Lower bounds from smaller clusters, for charges (−1, −1, −1, +2, +1) of masses (1.5, 1.5, 1.5, 1, 1)

Five point charges move in continuous three-dimensional space, with H = Σ pᵢ²/2mᵢ + Σᵢ<ⱼ qᵢqⱼ/rᵢⱼ and ħ = 1. Particles 1 to 5 have charges −1, −1, −1, +2, +1 and masses 1.5, 1.5, 1.5, 1, 1. E is the bottom of the spectrum, at zero total momentum. No exclusion principle is imposed, as if identical particles were bosons or all had different internal states. Labels such as 14 name groups of particles. Bound E by splitting H.

Bounds are rounded outwards (lower ones down, upper ones up), with each ν in the sums over pairs rounded down. Gaps, and percentages of them, come from the printed numbers.

If H is split into pieces, E is at least the sum of their ground energies. An attraction −g/r with kinetic energy νk²/2, where the momentum k is conjugate to the separation, has the ground energy −g²/(2ν). An isolated pair has ν = 1/mᵢ + 1/mⱼ:
attracting pairs | g | ν | energy alone
14, 24, 34 | 2 | 5/3 | −1.2
15, 25, 35 | 1 | 5/3 | −0.3

Drop the repulsions (12, 13, 23, 45) and divide each particle's kinetic energy equally among its attractions. Rounded down, the pairs get ν₁₄ = ν₁₅ = ν₂₄ = ν₂₅ = ν₃₄ = ν₃₅ = 2/3, so E ≥ −½[3 × 4/(2/3) + 3 × 1/(2/3)] = −11.2500. Better, particle 1 gives 0.83 to 14 and 0.17 to 15; 2 gives 0.83 to 24 and 0.17 to 25; 3 gives 0.83 to 34 and 0.17 to 35; 4 gives 1/3 to 14, 1/3 to 24 and 1/3 to 34; 5 gives 1/3 to 15, 1/3 to 25 and 1/3 to 35. Then ν₁₄ = ν₂₄ = ν₃₄ = 0.8866; ν₁₅ = ν₂₅ = ν₃₅ = 0.4466, and E ≥ −½[3 × 4/0.8866 + 3 × 1/0.4466] ≥ −10.1262.

At zero total momentum p₁ can be eliminated, and any combination Σcₙpₙ with cⱼ − cᵢ = 1 (and c₁ = 0) is conjugate to the separation of i and j. A semidefinite program picks
k₁₄ = 0.648p₂ + 0.648p₃ + p₄ + 0.501p₅, ν₁₄ = 1.256
k₁₅ = 0.423p₂ + 0.423p₃ + 0.327p₄ + p₅, ν₁₅ = 0.777
k₂₄ = −0.648p₂ + 0.352p₄ − 0.147p₅, ν₂₄ = 1.256
k₂₅ = −0.423p₂ − 0.096p₄ + 0.577p₅, ν₂₅ = 0.777
k₃₄ = −0.648p₃ + 0.352p₄ − 0.147p₅, ν₃₄ = 1.256
k₃₅ = −0.423p₃ − 0.096p₄ + 0.577p₅, ν₃₅ = 0.777
To three decimals, Σνk² is 1.333p₂² + 1.333p₃² + 1.665p₄² + 1.664p₅² + 1.333p₂·p₃ + 1.333p₂·p₄ + 1.333p₂·p₅ + 1.333p₃·p₄ + 1.333p₃·p₅ + 1.335p₄·p₅, and twice the kinetic energy is 1.333p₂² + 1.333p₃² + 1.667p₄² + 1.667p₅² + 1.333p₂·p₃ + 1.333p₂·p₄ + 1.333p₂·p₅ + 1.333p₃·p₄ + 1.333p₃·p₅ + 1.333p₄·p₅. Unrounded, the latter minus the former is positive semidefinite. So E ≥ −½[3 × 4/1.256 + 3 × 1/0.777] ≥ −6.7076.

A triple can also keep part of a repulsion. Each takes a positive part of the kinetic form, which fixes its three ν (rounded here, with their shares of the isolated values; the rest of each is spent in triples that lack that pair). Its energy is at least inf (hφ)/φ for its Hamiltonian h and any φ > 0 (Barta). Here log φ is a polynomial of 255 terms in compactified distances, and Bernstein expansions verify the infimum. With optimized shares:
145 (and likewise 245, 345): potential −0.5/r₁₄ − 0.7/r₁₅ + (2/3)/r₄₅, with ν₁₄ = 0.4285 (26%), ν₁₅ = 0.7665 (46%), ν₄₅ = 0.0914 (4.6%). Its pair 15 alone would have −0.3196, and the triple is above −0.32146.
124 (and likewise 134, 234): potential −0.75/r₁₄ − 0.75/r₂₄ + 0.87/r₁₂, with ν₁₄ = 0.5711 (34%), ν₂₄ = 0.5711 (34%), ν₁₂ = 0.0658 (4.9%). Its pair 14 alone would have −0.4925, and the triple is above −0.49627.
125 (and likewise 135, 235): potential −0.15/r₁₅ − 0.15/r₂₅ + 0.13/r₁₂, with ν₁₅ = 0.2131 (13%), ν₂₅ = 0.2131 (13%), ν₁₂ = 0.0044 (0.33%). Its pair 15 alone would have −0.05279, and the triple is above −0.06864.
So E ≥ −3 × 0.32146 − 3 × 0.49627 − 3 × 0.06864 ≥ −2.6592.

From above, 300 correlated Gaussians give E ≤ −2.1982, in ball arithmetic. Relative to that energy:
pieces | E ≥ | gap | seconds
pairs, equal shares | −11.2500 | 412% | –
pairs, tuned shares | −10.1262 | 361% | –
pairs, mixed momenta | −6.7076 | 205% | 0.03
triples | −2.6592 | 21% | 64
Thus −2.6592 ≤ E ≤ −2.1982, from the row for triples. Triples close 90% of the gap that pairs leave.

The rest is uncertified. The triples' own trial energies add up to −2.6416, so up to about 3.8% of their gap comes from bounding them, and the rest from the splitting. With the repulsions dropped, the best triples would give about −6.53. In the Gaussian state the repulsion is 1.60 (12, 13, 23) and 0.816 (45), or 54% of the pairs' gap of 4.5094. Each triple's mean in that state exceeds its bound. The last column is the loss, relative to |E|, of the best splitting without that triple and its copies.
triple | mean | excess, over all copies | loss without it
145 (×3) | −0.27242 | 0.14712 | 49%
124 (×3) | −0.42458 | 0.21507 | 82%
125 (×3) | −0.03576 | 0.09864 | 6.3%

The relaxations' optimal ⟨1/r⟩, beside the Gaussian state's:
pairs | coupling | pairs' optimum | triples' optimum | Gaussians
12, 13, 23 | +1 | dropped | 0.37 | 0.532
14, 24, 34 | −2 | 1.59 | 0.87 | 0.891
15, 25, 35 | −1 | 1.29 | 0.61 | 0.487
45 | +2 | dropped | 0.34 | 0.408